A waveguide of width 4 with three bulges

x | 0 | 3 | 5 | 11 | 13 | 14 | 20 | 26
ceiling | 4 | 8 | 3 | 4 | 6 | 3 | 3 | −2
floor | 0 | 1 | −1 | −2 | −2 | −3 | −5 | −6

Two hard walls run straight between these heights, and level beyond them. Bound the eigenvalues λₙ of −∇² below the continuum.

Bounds are rounded outwards (lower ones down, upper ones up), and all levels with the potential V are rounded down. Gaps and percentages come from the printed numbers, and those over 300% keep two significant digits.

The continuum's edge is π²/16 = 0.6168503. A cross-section of width w costs at least V = π²/w², so the lowest level of −f″ + Vf is a lower bound. Trial states f(x) times the local transverse ground state instead see W = V + (π²(a² + ab + b²)/3 + (a − b)²/4)/w², where a and b are the floor's and ceiling's slopes. So every level of −f″ + Wf is an upper bound (Born–Huang).

x | w | a, b | Ww²
0 to 3 | 4 to 7 | 1/3, 4/3 | 16π²/9 + 1/4 = 17.80
3 to 5 | 7 to 4 | −1, −5/2 | 17π²/4 + 9/16 = 42.51
5 to 11 | 4 to 6 | −1/6, 1/6 | 109π²/108 + 1/36 = 9.989
11 to 13 | 6 to 8 | 0, 1 | 4π²/3 + 1/4 = 13.41
13 to 14 | 8 to 6 | −1, −3 | 16π²/3 + 1 = 53.64
14 to 20 | 6 to 8 | −1/3, 0 | 28π²/27 + 1/36 = 10.26
20 to 26 | 8 to 4 | −1/6, −5/6 | 139π²/108 + 1/9 = 12.81

At the energy edge − κ², the solution that decays on the left starts with f′/f = κ. By Sturm, a level lies lower exactly if f has a node or ends with f′/f < −κ. In unit steps, integrate with each step's least V at κ = 0.64, and with its largest W at κ = 0.56. The integration carries unrounded values.

to x | w there | least V | f′/f | largest W | f′/f
1 | 5 | 0.395 | 0.510 | 1.112 | 0.833
2 | 6 | 0.274 | 0.384 | 0.712 | 0.688
3 | 7 | 0.201 | 0.273 | 0.494 | 0.527
4 | 11/2 | 0.201 | 0.210 | 1.405 | 0.968
5 | 4 | 0.326 | 0.270 | 2.657 | 1.502
6 | 13/3 | 0.526 | 0.449 | 0.624 | 0.760
7 | 14/3 | 0.453 | 0.478 | 0.532 | 0.570
8 | 5 | 0.395 | 0.451 | 0.459 | 0.465
9 | 16/3 | 0.347 | 0.409 | 0.400 | 0.385
10 | 17/3 | 0.307 | 0.362 | 0.351 | 0.313
11 | 6 | 0.274 | 0.316 | 0.311 | 0.245
12 | 7 | 0.201 | 0.235 | 0.372 | 0.252
13 | 8 | 0.154 | 0.146 | 0.274 | 0.177
14 | 6 | 0.154 | 0.080 | 1.490 | 0.925
15 | 19/3 | 0.246 | 0.110 | 0.285 | 0.470
16 | 20/3 | 0.222 | 0.112 | 0.256 | 0.285
17 | 7 | 0.201 | 0.096 | 0.231 | 0.163
18 | 22/3 | 0.184 | 0.066 | 0.209 | 0.057
19 | 23/3 | 0.168 | 0.024 | 0.191 | −0.057
20 | 8 | 0.154 | −0.029 | 0.175 | −0.203
21 | 22/3 | 0.154 | −0.086 | 0.238 | −0.340
22 | 20/3 | 0.184 | −0.120 | 0.288 | −0.539
23 | 6 | 0.222 | −0.120 | 0.356 | −1.036
24 | 16/3 | 0.274 | −0.061 | 0.450 | −77.0
25 | 14/3 | 0.347 | 0.077 | 0.588 | node
26 | 4 | 0.453 | 0.284 | 0.801 | –

The first ends above −0.64 with no node, so no level is below 0.2072. The second has a node, so λ₁ ≤ 0.3033. These and finer steps give these levels, where with V only the first is a bound:

step | levels with V | with W
1 | 0.2174, 0.3013, 0.3766, 0.4453, 0.5620 | 0.2949, 0.4733, 0.5356
1/4 | 0.2287, 0.3186, 0.4123, 0.4643, 0.5825 | 0.2815, 0.4405, 0.5128
1/32 | 0.2323, 0.3242, 0.4238, 0.4709, 0.5887 | 0.2777, 0.4314, 0.5063

Cutting off a lead 1.5 widths down with a Robin wall of coefficient κ leaves a tail that costs at least its threshold minus κ². So λₙ is at least the smaller of that and the cut region's n-th level, which finite elements bound by Lehmann–Goerisch. The same functions, with tails that decay at the rate κ, give upper bounds. Binding is the edge minus the upper bound.

n | κ | lower | upper | binding/edge | gap/binding
1 | 0.5957 | 0.261891 | 0.261894 | 57.5% | 0.00085%
2 | 0.4999 | 0.366855 | 0.366864 | 40.5% | 0.0036%
3 | 0.3744 | 0.476642 | 0.476644 | 22.7% | 0.0014%
4 | 0.1291 | 0.600148 | 0.600167 | 2.70% | 0.11%
5 | 0.008084 | 0.6167779 | 0.6167844 | 0.011% | 9.9%

Neumann cuts at x = 0 and 26 leave level 6 at or above 0.7263, so exactly five levels lie below the edge. Of the binding energies of the first four, in steps of 1/32, V gives 108%, 117%, 138% and 870%, and W gives 96%, 74%, 79% and nothing.